Stability against breakup of charges (+2, −1, −1, +1) of masses (∞, 5, 3, 1) in a plane

Four point charges move in a continuous plane, with H = Σ pᵢ²/2mᵢ + Σᵢ<ⱼ qᵢqⱼ/rᵢⱼ and ħ = 1. Particles 1 to 4 have charges +2, −1, −1, +1 and masses ∞, 5, 3, 1. E is the bottom of the spectrum. Labels such as 12 name groups of particles. Is there a bound state, and by how much?

All bounds are rounded outwards (lower ones down, upper ones up). Percentages come from the printed numbers and, except the first trial function's, are rounded down.

By the HVZ theorem the continuum starts at the lowest breakup into two fragments. A trial energy proves binding only against lower bounds on those. A fragment with no attraction counts as 0, and a pair with attraction −g/r and ν = 1/mᵢ + 1/mⱼ has −2g²/ν. Triples are bounded below by a verified local energy (Barta) or by their pairs. Upper bounds come from Gaussians or from their own breakups. Rounded outwards:
12: g = 2, ν = 0.2, energy −40
13: g = 2, ν = 1/3, energy −24
24: g = 1, ν = 1.2, energy [−1.6667, −1.6666]
34: g = 1, ν = 4/3, energy −1.5
123: [−49.2000, −49.0263], at least 22% below its pair 12
124: [−40.0602, −40.0000], not shown to be below its pair 12
134: [−24.0471, −24.0000], not shown to be below its pair 13
234: [−1.8659, −1.8509], at least 11% below its pair 24

The breakups are:
fragments | their charges | energy
123 + 4 | 0, +1 | [−49.2000, −49.0263]
12 + 34 | +1, 0 | −41.5
124 + 3 | +2, −1 | [−40.0602, −40.0000]
13 + 24 | +1, 0 | [−25.6667, −25.6666]
134 + 2 | +2, −1 | [−24.0471, −24.0000]
234 + 1 | −1, +2 | [−1.8659, −1.8509]
14 + 23 | +3, −2 | 0
The lowest is 123 + 4.

A first trial function is exp(−Σ aᵢⱼrᵢⱼ²), with a₁₂ = 150, a₁₃ = 19, a₂₄ = 0.0073, a₃₄ = 0.0060 and the rest zero. Its kinetic energy is Σaν ≈ (150 × 0.2 + 19 × 1/3 + 0.0073 × 1.2 + 0.0060 × 4/3) ≈ 36.4. Each ⟨1/r⟩ is √(2π/Ω), where Ω is the pair's resistance in a network of conductances aᵢⱼ: Ω₁₂ = 0.006667, Ω₁₃ = 0.05262, Ω₁₄ = 75.20, Ω₂₃ = 0.05929, Ω₂₄ = 75.20, Ω₃₄ = 75.21. The potential energy is −2 × 30.70 − 2 × 10.93 + 2 × 0.2891 + 10.29 − 0.2891 − 0.2890 ≈ −73.0. The total, about −36.6, is 26% short of −49.2000.

Sums of such Gaussians, with every aᵢⱼ locally optimized as a random search adds terms, under a growing cap on their widths, give in ball arithmetic the upper bounds U. Margins are relative, and rounded down.
Gaussians | U | margin below −49.2000 | below −49.0263 (no proof) | seconds
1 | −36.69 | −25.5% | −25.2% | 0.08
3 | −45.68 | −7.16% | −6.83% | 0.3
8 | −48.43 | −1.57% | −1.22% | 0.7
20 | −48.9888 | −0.430% | −0.0765% | 1.5
60 | −49.0283 | −0.349% | 0.00407% | 3.1
200 | −49.0288 | −0.348% | 0.00509% | 8.4

The best U is 0.0025 below the fragments' own upper bound, but two upper bounds prove nothing. Binding stays unproved until 123 + 4 can be shown to lie above −49.0288. A separate splitting of H into triples gives E ≥ −49.58, so the binding energy is at most 0.554.

In the last trial state (⟨1/r⟩ is rounded so as to raise the energy, and ⟨r⟩ is uncertified):
pairs | qᵢqⱼ | ⟨1/r⟩ | ⟨r⟩ | ⟨r⟩ of the pair alone
12 | −2 | 37.704 | 0.0546 | 0.0500
13 | −2 | 17.500 | 0.122 | 0.0833
14 | +2 | 0.039157 | 40.2 | –
23 | +1 | 12.353 | 0.142 | –
24 | −1 | 0.039169 | 40.2 | 0.600
34 | −1 | 0.039212 | 40.2 | 0.667